Weighted Anderson clusters for a spin-1 Heisenberg strip with four sites and four triangles per cell

Each cell n ∈ ℤ has spins aₙ, bₙ, cₙ and dₙ of length 1 (ħ = 1), and

H = Σₙ [−aₙ·bₙ − bₙ·cₙ − aₙ·cₙ − aₙ·dₙ − dₙ·cₙ₊₁ + 0.5 (cₙ·dₙ + dₙ·aₙ₊₁) − cₙ·aₙ₊₁].

Bound the ground-state energy per cell, e, by sharing each coupling among its copies in a finite cluster, equally and then optimally.

Gaps come from the printed, rounded bounds.

If the translates of K add up to H, then e is at least K's lowest level. All bounds are verified and rounded outwards. On the consecutive sites c₁, d₁, a₂, b₂, c₂, d₂ (written c₁…d₂), equal shares give

K = −a₂·b₂ − b₂·c₂ − a₂·c₂ − a₂·d₂ − d₁·c₂ + (1/4) (c₁·d₁ + c₂·d₂) + (1/2) d₁·a₂ − c₁·a₂.

The lowest sectors of K begin at −4.943 for total spin 3 (29 multiplets), −5.285 for 4 (15), −5.2883 for 5 (5) and −5 for 6 (1). So e ≥ −5.289.

The lowest multiplet has ⟨c₁·d₁⟩ = −0.50 and ⟨c₂·d₂⟩ = 0.77. To first order, moving part of a positive coupling to a copy with a higher mean raises the level. Optimizing and rounding gives

K = −a₂·b₂ − b₂·c₂ − a₂·c₂ − a₂·d₂ − d₁·c₂ + 0.5 c₂·d₂ + 0.5 d₁·a₂ − c₁·a₂.

The lowest sectors of K begin at −4.877 for total spin 3, −5.089 for 4, −5.1151 for 5 and −5 for 6. So e ≥ −5.116. This cluster's −5.115 in the table below uses the shares before rounding.

Matrix-product states of bond dimension χ give e ≤ −5.062 (χ = 2), −5.066 (χ = 4) and −5.067 (χ = 8 to 48). For 7 of the 10 clusters tried, picked by their results, the table has the lower bound with equal shares, that level's total spin, and the bound with optimized shares. A gap is the distance to −5.067 as a fraction of |e| ≈ 5.067.

cluster | spins | states | equal shares | total spin | gap | optimized | gap | time
c₁…d₂ | 6 | 729 | −5.289 | 5 | 4.4% | −5.115 | 0.95% | 0.04 s
a₁…c₂ | 7 | 2187 | −5.189 | 6 | 2.4% | −5.188 | 2.4% | 0.07 s
b₁…d₂ | 7 | 2187 | −5.352 | 5 | 5.6% | −5.115 | 0.95% | 0.1 s
c₁…a₃ | 7 | 2187 | −5.317 | 5 | 4.9% | −5.107 | 0.79% | 0.06 s
d₁…b₃ | 7 | 2187 | −5.352 | 5 | 5.6% | −5.115 | 0.95% | 0.1 s
a₁…d₂ | 8 | 6561 | −5.211 | 6 | 2.8% | −5.107 | 0.79% | 0.2 s
a₁…a₃ | 9 | 19683 | −5.470 | 7 | 8.0% | −5.101 | 0.67% | 1 s

So −5.101 ≤ e ≤ −5.067. The lower bound comes from the row a₁…a₃, whose shares are listed below. The cluster a₁…c₂, which cuts d₀·c₁, d₀·a₁, c₀·a₁ on the left and a₂·d₂, c₂·d₂, c₂·a₃ on the right, leaves an optimized gap of 0.121, which is 3.0 times the 0.040 of c₁…a₃, which cuts b₁·c₁, a₁·c₁, a₁·d₁, d₀·c₁ on the left and a₃·b₃, a₃·c₃, a₃·d₃, d₂·c₃ on the right. On c₁…a₃ optimizing gains 0.210. With the rest kept equal, reweighting cₙ·dₙ and dₙ·aₙ₊₁ alone recovers over 99.9% of the unrounded gain; cₙ·aₙ₊₁ alone, under 0.1%.

On a₁…a₃, the rounded shares below, listed from left to right, prove e ≥ −5.101. At the optimum, some state of the lowest level gives all copies of a term one mean. The means are uncertified.

term | copies' means at equal shares | new shares | common mean at the optimum | trial state
aₙ·bₙ | 0.99, 0.90 | −0.53, −0.47 | 0.942 | 0.930
bₙ·cₙ | 0.98, 0.90 | −0.54, −0.46 | 0.942 | 0.930
aₙ·cₙ | 0.94, 0.62 | 0.1, −1.1 | 0.769 | 0.727
aₙ·dₙ | 0.87, 0.30 | −0.27, −0.73 | 0.868 | 0.841
dₙ·cₙ₊₁ | 0.99 | −1 | 0.873 | 0.841
cₙ·dₙ | 0.64, −0.83 | 0.13, 0.37 | 0.288 | 0.200
dₙ·aₙ₊₁ | 0.50, −1.44 | 0.48, 0.02 | 0.301 | 0.200
cₙ·aₙ₊₁ | 0.99, 0.90 | −0.5, −0.5 | 1.000 | 0.999

With coupling J on aₙ·bₙ, bₙ·cₙ, aₙ·cₙ, aₙ·dₙ, dₙ·cₙ₊₁ and cₙ·aₙ₊₁, the cluster c₁…d₂ has these rounded best shares. The upper bounds use χ ≤ 16.

J | equal-share bound | shares of cₙ·dₙ | e ≥ | e ≤
−0.25 | −2.224 | 0.31, 0.19 | −2.205 | −2.146
−0.5 | −3.067 | 0.1, 0.4 | −3.023 | −2.892
−1.5 | −8 | 0.25, 0.25 | −8 | −7.999999
−2 | −11 | 0.25, 0.25 | −11 | −10.999999